Effective mass along ∇x from the ground state's density, in a body-centred cubic lattice with space group I4₁32

In the infinite continuum, H = −∇² + (∇²√ρ)/√ρ has ground state √ρ, where

ρ = 1 + 0.08 C₁ + 0.35 C₂
C₁ = sin(x + y) + sin(x − y) + cyclic
C₂ = sin 2x sin 2y sin 2z

For small k along ∇x the lowest band is φ|k|². Bound φ = m/m*, which is also a mean-field condensate's superfluid fraction at this density. “+ cyclic” adds the two images, under x → y → z → x, of all the terms before it in its sum.

Bounds are rounded outwards (lower ones down, upper ones up). Percentages come from the printed numbers.

For periodic u, the state √ρ exp(iκ(x + u)) has energy κ²J, where J = ⟨ρ|∇(x + u)|²⟩ is a mean over the cell. The best u is exact to order κ², so φ = min J. Subdividing the cell proves 0.4 ≤ ρ ≤ 1.6, so φ ≥ 0.4. By Cauchy–Schwarz, any conserved current also gives a lower bound. A uniform one gives φ ≥ 1/⟨1/ρ⟩ ≥ 0.96, and straight streamlines (Leggett) the mean of each line's harmonic mean, φ ≥ 0.96. At fixed x, ρ averages to 1, so no u(x) improves on φ ≤ 1.

Any u has a residual r = ∇·ρ∇(x + u), and correcting it would lower J by exactly ⟨r (−∇·ρ∇)⁻¹ r⟩. Replacing ρ there by its extremes puts the minimum between J − R/0.4 and J − R/1.6, where R = ⟨r (−∇²)⁻¹ r⟩. These 13 waves are needed, with −∇²f = tf:

wave | t | mean square
f₁ = cos x cos y − sin x sin z | 2 | 1/2
f₂ = cos 2x sin 2y sin 2z | 12 | 1/8
f₃ = cos 2x cos y sin z | 6 | 1/8
f₄ = cos x sin 2y cos z − sin x sin y sin 2z | 6 | 1/4
f₅ = sin 2x cos 2y + sin 2x cos 2z | 8 | 1/2
f₆ = cos 3x sin 2y cos z + sin 3x sin y sin 2z | 14 | 1/4
f₇ = cos 2x cos 3y sin z − cos 2x cos y sin 3z | 14 | 1/4
f₈ = sin x sin 3y sin 2z + cos x sin 2y cos 3z | 14 | 1/4
f₉ = sin 4x | 16 | 1/2
f₁₀ = sin 3x sin 3y sin 2z − cos 3x sin 2y cos 3z | 22 | 1/4
f₁₁ = cos 2x cos 3y sin 3z | 22 | 1/8
f₁₂ = sin 4x cos 4y + sin 4x cos 4z | 32 | 1/2
f₁₃ = sin 4x cos 4y cos 4z | 48 | 1/8

∇x·∇C₁ = 2 f₁ and ∇x·∇C₂ = 2 f₂. So u = 0 has r = 0.16 f₁ + 0.7 f₂ and R = 0.16²×(1/2)/2 + 0.7²×(1/8)/12 ≈ 0.01150, giving 0.971 ≤ φ ≤ 0.993. Next vary u in f₁ and f₂.

−∇·(C₁∇f₁) = 6 f₃ + 3 f₄ + 2 f₅
−∇·(C₂∇f₁) = (1/2) f₄ + (1/2) f₆ + (1/2) f₈ + (3/2) f₁₀
−∇·(C₁∇f₂) = 4 f₃ + 4 f₄ + 6 f₆ − 6 f₇ − 6 f₈ + 8 f₁₀ − 8 f₁₁
−∇·(C₂∇f₂) = f₉ − 2 f₁₂ + 3 f₁₃

With coefficients c₁ and c₂, J = 1 − 0.16 c₁ − 0.175 c₂ + c₁² + 1.5 c₂². Near its minimum, u = 0.08 f₁ + 0.058 f₂ has J ≈ 0.988496 and
r = 0.004 f₂ − 0.05696 f₃ − 0.05176 f₄ − 0.0128 f₅ − 0.04184 f₆ + 0.02784 f₇ + 0.01384 f₈ − 0.0203 f₉ − 0.07912 f₁₀ + 0.03712 f₁₁ + 0.0406 f₁₂ − 0.0609 f₁₃.
Then R ≈ 0.0003654 (its largest parts being 31% from f₄, 19% from f₁₀ and 18% from f₃), so 0.98758 ≤ φ ≤ 0.98827. The best u has the symmetry of ∇x·∇ρ, and all such waves up to a cutoff give:

symmetrized waves in u | J ≤ | φ ≥ | φ ≤ | width/(1 − φ) | time
9 with t ≤ 12 | 0.98831 | 0.98783 | 0.98819 | 3.0% | 1 ms
20 with t ≤ 18 | 0.98824 | 0.98792 | 0.98816 | 2.0% | 0.9 ms
44 with t ≤ 30 | 0.988146 | 0.988036 | 0.988119 | 0.70% | 1 ms
107 with t ≤ 54 | 0.9880977 | 0.9880950 | 0.9880970 | 0.017% | 3 ms
241 with t ≤ 94 | 0.98809647 | 0.98809629 | 0.98809643 | 0.0012% | 6 ms

So 1.01204697 ≤ m*/m ≤ 1.01204712. Second order in ρ − 1 gives 1 − 0.01150, which is provably too high, by about 3.4% of 1 − φ.

Changing the modulation gives:

ρ | second order | certified φ
1 + 0.04 C₁ + 0.175 C₂ | 0.9971 | [0.9971, 0.9972]
1 + 0.35 C₂ | 0.9949 | [0.9948, 0.9949]
1 + 0.08 C₁ | 0.9936 | [0.9935, 0.9936]